The number of promoted electrons in nitrous oxide from energy bounds alone

Nitrous oxide, NNO, is linear, in the order N–N′–O along z. It has N–N′ = 1.13 Å and N′–O = 1.18 Å. Ĥ is the Coulomb Hamiltonian of 10 electrons (12 more are frozen) in 9 orbitals: 1π⁴ 7σ² 2π⁴ of Hartree–Fock (RHF) in cc-pVDZ, and the 4 virtual combinations closest to the STO-3G space. Its rounded integrals define a finite-basis problem, not the continuum one. Energies are in mEh, with totals counted from E(RHF) = −183.696 Eh. The Fock levels are 1π −761 (53% on N′), 7σ −693 (84% on N), 2π −485 (57% on O), 3π 208, 8σ 501 (44% on N′) and 9σ 1193 (44% on N′). Percentages are uncertified weights of orbitals on atoms and, below, of vectors in excitations i → a of the RHF determinant (only the largest are listed).

ψ is the lowest of 1386 ¹A₁ states (in C₂v), and A is the number of promoted electrons, the total occupation of the orbitals that RHF leaves empty. Operators are projected on these states. Enclose ⟨A⟩ in ψ from the concavity of the lowest energy of Ĥ + λA, using a sharp floor under the second level and these trial states, found anew at each λ in fixed orbitals: Ritz vectors in the Hartree–Fock determinant's Krylov spaces. Bounds are rounded outwards. Widths are taken from the printed bounds; other table entries, intermediate steps and diagnostics use unrounded values.

As exceptions, the worked example's bounds on ⟨A⟩, its δ, each λ* and ratios quoted in the text come from the printed numbers. The Ritz bound U is rounded up, and Temple's L down.

The RHF value is 0. A's spectrum lies between A₋ = 0 and A₊ = 8. With ψ as a trial state, the lowest ¹A₁ level of Ĥ + λA obeys E₀(λ) ≤ E₀(0) + λ⟨A⟩. So ⟨A⟩ is enclosed by a Ritz bound U ≥ E₀(0) and Temple's L = E − σ²/(β − E) ≤ E₀(±λ), where E and σ are a trial state's mean energy and spread. β is the second level (at λ = 0, 91% 2π → 3π) rounded down, and is proved by an untimed Cholesky factorization after lifting the lowest state. λ is in mEh.

Krylov 6 (6 functions) has U = −135.12. At λ = 100, L = −118.979 − 23.710²/(291 + 118.979) ≈ −120.4, so ⟨A⟩ ≥ (−120.35 + 135.12)/100 ≈ 0.14. At λ = −50, L = −145.202 − 34.971²/(123 + 145.202) ≈ −149.77, so ⟨A⟩ ≤ (−135.12 + 149.77)/50 ≈ 0.30.
λ | E | σ | β | L | ⟨A⟩
−200 | −189.37 | 59.4 | −55 | −215.64 | ≤ 0.41
−100 | −157.13 | 40.9 | 65 | −164.67 | ≤ 0.30
−50 | −145.20 | 35.0 | 123 | −149.77 | ≤ 0.30
−20 | −138.96 | 32.1 | 157 | −142.44 | ≤ 0.37
−10 | −137.02 | 31.2 | 168 | −140.21 | ≤ 0.51
0 | −135.13 | 30.4 | 179 | −138.07 | –
20 | −131.52 | 28.8 | 202 | −134.01 | ≥ 0.05
50 | −126.49 | 26.7 | 235 | −128.46 | ≥ 0.13
100 | −118.98 | 23.7 | 291 | −120.35 | ≥ 0.14
200 | −106.53 | 19.2 | 399 | −107.26 | ≥ 0.13
500 | −81.61 | 11.8 | 718 | −81.78 | ≥ 0.10

Summed over excited states, the uncertified curvature −E₀″(0) is χ = 2×0.129²/517 (60% 2π → 3π) + 2×0.119²/585 (77% 2π² → 3π²) + 2×0.260²/1314 (15% 2π² → 3π²) + 2×0.227²/1374 (31% 1π² → 3π²) + … ≈ 0.000604. If the uncertainty δ = U − L(0) = 2.95 and χ stayed constant, ±λ would give a width of 2δ/λ + χλ, which is least, 0.12, at λ* = √(5.90/0.000604) ≈ 99. Of the actual 0.16, rounding aside, about 60% comes from the errors of L, 29% from curvature and the rest from the error of U. Upper bounds E cannot replace L: doing so at λ = ±5 would claim [0.1846, 0.1874], and miss the true 0.1898.

For each trial space, trying round λ in a range set by λ*, the excitation gap and A's spread, and with the width in units of 0.190, the distance from RHF's 0 to the uncertified true 0.190:
trial | dimension | ms each | δ | λ* | best λ tried | lower | upper | width
RHF | 1 | <0.1 | 1200 | 2000 | 1000, −100 | A₋ | A₊ | 42
Krylov 2 | 2 | 4 | 160 | 730 | 1000, −100 | 0.0 | 3.1 | 16
Krylov 4 | 4 | 7 | 15 | 220 | 200, −100 | 0.11 | 0.56 | 2.4
Krylov 6 | 6 | 10 | 3.0 | 99 | 100, −50 | 0.14 | 0.30 | 0.84
Krylov 8 | 8 | 13 | 0.53 | 42 | ±50 | 0.169 | 0.225 | 0.29
Krylov 12 | 12 | 19 | 0.0094 | 5.6 | ±5 | 0.1865 | 0.1934 | 0.036
Krylov 16 | 16 | 28 | 0.00015 | 0.70 | ±0.5 | 0.18938 | 0.19028 | 0.0047

From Krylov 6 to Krylov 16, δ shrinks 20000-fold and the width 180-fold. Every other configuration has A ≥ 1, so the RHF determinant has a weight of at least 0.80972 in ψ. The largest changes of occupation from RHF are 1π −0.051, 7σ −0.020, 2π −0.119, 3π +0.170 and 8σ +0.014 (uncertified).

Varying N–N′, with new orbitals but λ kept near its best value above, Krylov 16 gives:
N–N′ | RHF value | β − U | δ | λ | lower | upper
1.13 Å | 0 | 315 | 0.00015 | ±0.5 | 0.18938 | 0.19028
1.20 Å | 0 | 282 | 0.00017 | ±0.5 | 0.2261 | 0.2273
1.40 Å | 0 | 202 | 0.0013 | ±2 | 0.3329 | 0.3369

So ⟨A⟩ rises at each step from 1.13 Å to 1.40 Å.